Masses 1, 1, 5 and 10 with charges 1, 3, 3 and 3 in a 3D trap, at coupling 0.2

In the 3D continuum (ħ = 1), with no exchange symmetry imposed,
H = p₁²/2 + p₂²/2 + p₃²/10 + p₄²/20 + r₁²/2 + 3r₂²/2 + 3r₃²/2 + 3r₄²/2 + 0.6/r₁₂ + 0.6/r₁₃ + 0.6/r₁₄ + 1.8/r₂₃ + 1.8/r₂₄ + 1.8/r₃₄.
Bound the lowest energy E.

Final and intermediate bounds are rounded outwards (lower ones down, upper ones up), with their coefficients rounded in the safe direction. Gaps come from the printed bounds.

1. No repulsion. Dropping the positive repulsion leaves independent oscillators, so E ≥ (3/2)(1 + √3 + √15/5 + √30/10) ≥ 6.081.

2. Tangents. By convexity in r², g/r ≥ 3g/(2d) − gr²/(2d³):
d = 2: 0.6/r₁₂ ≥ 0.45 − 0.075r₁₂²/2
d = 1.6: 0.6/r₁₃ ≥ 0.5625 − 0.147r₁₃²/2
d = 1.6: 0.6/r₁₄ ≥ 0.5625 − 0.147r₁₄²/2
d = 1.5: 1.8/r₂₃ ≥ 1.8 − 0.534r₂₃²/2
d = 1.4: 1.8/r₂₄ ≥ 1.9285 − 0.656r₂₄²/2
d = 1.3: 1.8/r₃₄ ≥ 2.0769 − 0.820r₃₄²/2
The potential is then at least 7.3804 + Σ Kᵢⱼrᵢ·rⱼ/2, with K = [0.631, 0.075, 0.147, 0.147; 0.075, 1.735, 0.534, 0.656; 0.147, 0.534, 1.499, 0.82; 0.147, 0.656, 0.82, 1.377].

3. A sum of squares. For symmetric B and the mass matrix M, Σ ‖(∇ⱼ + (Br)ⱼ)ψ‖²/(2mⱼ) ≥ 0 says that the kinetic energy plus r·BM⁻¹Br/2 is at least (3/2)Σ Bᵢᵢ/mᵢ. B = [0.78, 0.03, 0.1, 0.11; 0.03, 1.3, 0.28, 0.37; 0.1, 0.28, 2.57, 0.84; 0.11, 0.37, 0.84, 3.27] leaves
K − BM⁻¹B = [0.01849, 0.00293, −0.00004, −0.00267; 0.00293, 0.01473, −0.008, 0.00367; −0.00004, −0.008, 0.01906, −0.00104; −0.00267, 0.00367, −0.00104, 0.01759],
which is diagonally dominant, hence nonnegative. Dropping it, E ≥ 7.3804 + (3/2)(0.78 + 1.3 + 2.57/5 + 3.27/10) ≥ 11.761.

4. A Gaussian trial state. In exp(−r·Cr/20), ⟨pᵢ²⟩ = 0.15Cᵢᵢ, and each Cartesian component has the covariance 5C⁻¹. A component of rᵢⱼ has the variance σ² = 5(C⁻¹ᵢᵢ + C⁻¹ⱼⱼ − 2C⁻¹ᵢⱼ), and ⟨1/rᵢⱼ⟩ = √(2/π)/σ. Take C = [7, 1, 1, 1; 1, 12, 4, 4; 1, 4, 23, 10; 1, 4, 10, 28], whose leading minors are 7, 83, 1793, 41556, with C⁻¹ = [6032, −420, −144, −104; −420, 3777, −486, −351; −144, −486, 2208, −714; −104, −351, −714, 1793]/41556.
Kinetic energy: 0.075(7 + 12 + 23/5 + 28/10) = 1.98
Trap: (15/2)(6032 + 3·3777 + 3·2208 + 3·1793)/41556 ≤ 5.3000
Repulsion: √(16622.4/π)·(0.6/√10649 + 0.6/√8528 + 0.6/√8033 + 1.8/√6957 + 1.8/√6272 + 1.8/√5429) ≤ 6.3825
So E ≤ 1.98 + 5.3000 + 6.3825 ≤ 13.663.

Result: 11.761 ≤ E ≤ 13.663. The gap is 25.1% of the trial energy's rise above step 1, 7.582.

Second case. With no exchange symmetry imposed,
H = p₁²/2 + p₂²/2 + p₃²/10 + p₄²/20 + r₁²/2 + 3r₂²/2 + 3r₃²/2 + 3r₄²/2 + 1.5/r₁₂ + 1.5/r₁₃ + 1.5/r₁₄ + 4.5/r₂₃ + 4.5/r₂₄ + 4.5/r₃₄.

1. No repulsion. Dropping the positive repulsion leaves independent oscillators, so E ≥ (3/2)(1 + √3 + √15/5 + √30/10) ≥ 6.08.

2. Tangents. By convexity in r², g/r ≥ 3g/(2d) − gr²/(2d³):
d = 2: 1.5/r₁₂ ≥ 1.125 − 0.188r₁₂²/2
d = 2: 1.5/r₁₃ ≥ 1.125 − 0.188r₁₃²/2
d = 2: 1.5/r₁₄ ≥ 1.125 − 0.188r₁₄²/2
d = 1.8: 4.5/r₂₃ ≥ 3.75 − 0.772r₂₃²/2
d = 1.8: 4.5/r₂₄ ≥ 3.75 − 0.772r₂₄²/2
d = 1.7: 4.5/r₃₄ ≥ 3.970 − 0.916r₃₄²/2
The potential is then at least 14.845 + Σ Kᵢⱼrᵢ·rⱼ/2, with K = [0.436, 0.188, 0.188, 0.188; 0.188, 1.268, 0.772, 0.772; 0.188, 0.772, 1.124, 0.916; 0.188, 0.772, 0.916, 1.124].

3. A sum of squares. B = [0.64, 0.1, 0.12, 0.13; 0.1, 1.08, 0.48, 0.49; 0.12, 0.48, 1.95, 1.03; 0.13, 0.49, 1.03, 2.53] leaves
K − BM⁻¹B = [0.01183, −0.00189, 0.00301, −0.00181; −0.00189, 0.02151, 0.00393, 0.00695; 0.00301, 0.00393, 0.01261, 0.00291; −0.00181, 0.00695, 0.00291, 0.01473],
which is diagonally dominant, hence nonnegative. Dropping it, E ≥ 14.845 + (3/2)(0.64 + 1.08 + 1.95/5 + 2.53/10) ≥ 18.38.

4. A Gaussian trial state. Take C = [6, 1, 2, 2; 1, 10, 5, 6; 2, 5, 18, 10; 2, 6, 10, 20], whose leading minors are 6, 59, 892, 11728, with C⁻¹ = [2052, −64, −148, −112; −64, 1488, −224, −328; −148, −224, 948, −392; −112, −328, −392, 892]/11728.
Kinetic energy: 0.075(6 + 10 + 18/5 + 20/10) = 1.62
Trap: (15/2)(2052 + 3·1488 + 3·948 + 3·892)/11728 ≤ 7.697
Repulsion: √(4691.2/π)·(1.5/√3668 + 1.5/√3296 + 1.5/√3168 + 4.5/√2884 + 4.5/√3036 + 4.5/√2624) ≤ 12.786
So E ≤ 1.62 + 7.697 + 12.786 ≤ 22.11.

Result: 18.38 ≤ E ≤ 22.11. The gap is 23.3% of the trial energy's rise above step 1, 16.03.

Third case. With no exchange symmetry imposed,
H = p₁²/2 + p₂²/2 + p₃²/10 + p₄²/20 + r₁²/2 + 3r₂²/2 + 3r₃²/2 + 3r₄²/2 + 3/r₁₂ + 3/r₁₃ + 3/r₁₄ + 9/r₂₃ + 9/r₂₄ + 9/r₃₄.

1. No repulsion. As in the last case.

2. Tangents. By convexity in r², g/r ≥ 3g/(2d) − gr²/(2d³):
d = 2.5: 3/r₁₂ ≥ 1.8 − 0.192r₁₂²/2
d = 2.3: 3/r₁₃ ≥ 1.956 − 0.247r₁₃²/2
d = 2.3: 3/r₁₄ ≥ 1.956 − 0.247r₁₄²/2
d = 2.2: 9/r₂₃ ≥ 6.136 − 0.846r₂₃²/2
d = 2.2: 9/r₂₄ ≥ 6.136 − 0.846r₂₄²/2
d = 2.2: 9/r₃₄ ≥ 6.136 − 0.846r₃₄²/2
The potential is then at least 24.12 + Σ Kᵢⱼrᵢ·rⱼ/2, with K = [0.314, 0.192, 0.247, 0.247; 0.192, 1.116, 0.846, 0.846; 0.247, 0.846, 1.061, 0.846; 0.247, 0.846, 0.846, 1.061].

3. A sum of squares. B = [0.52, 0.1, 0.2, 0.2; 0.1, 0.99, 0.58, 0.6; 0.2, 0.58, 1.74, 0.8; 0.2, 0.6, 0.8, 2.27] leaves
K − BM⁻¹B = [0.0216, 0.0058, −0.0006, 0.0056; 0.0058, 0.02262, 0.00196, 0.003; −0.0006, 0.00196, 0.01508, −0.002; 0.0056, 0.003, −0.002, 0.01771],
which is diagonally dominant, hence nonnegative. Dropping it, E ≥ 24.12 + (3/2)(0.52 + 0.99 + 1.74/5 + 2.27/10) ≥ 27.24.

4. A Gaussian trial state. Take C = [6, 2, 1, 1; 2, 9, 7, 7; 1, 7, 15, 10; 1, 7, 10, 19], whose leading minors are 6, 50, 475, 5400, with C⁻¹ = [979, −272, 45, 25; −272, 1096, −360, −200; 45, −360, 675, −225; 25, −200, −225, 475]/5400.
Kinetic energy: 0.075(6 + 9 + 15/5 + 19/10) ≤ 1.493
Trap: (15/2)(979 + 3·1096 + 3·675 + 3·475)/5400 ≤ 10.719
Repulsion: √(2160/π)·(3/√2619 + 3/√1564 + 3/√1404 + 9/√2491 + 9/√1971 + 9/√1600) ≤ 21.570
So E ≤ 1.493 + 10.719 + 21.570 ≤ 33.79.

Result: 27.24 ≤ E ≤ 33.79. The gap is 23.6% of the trial energy's rise above step 1, 27.71.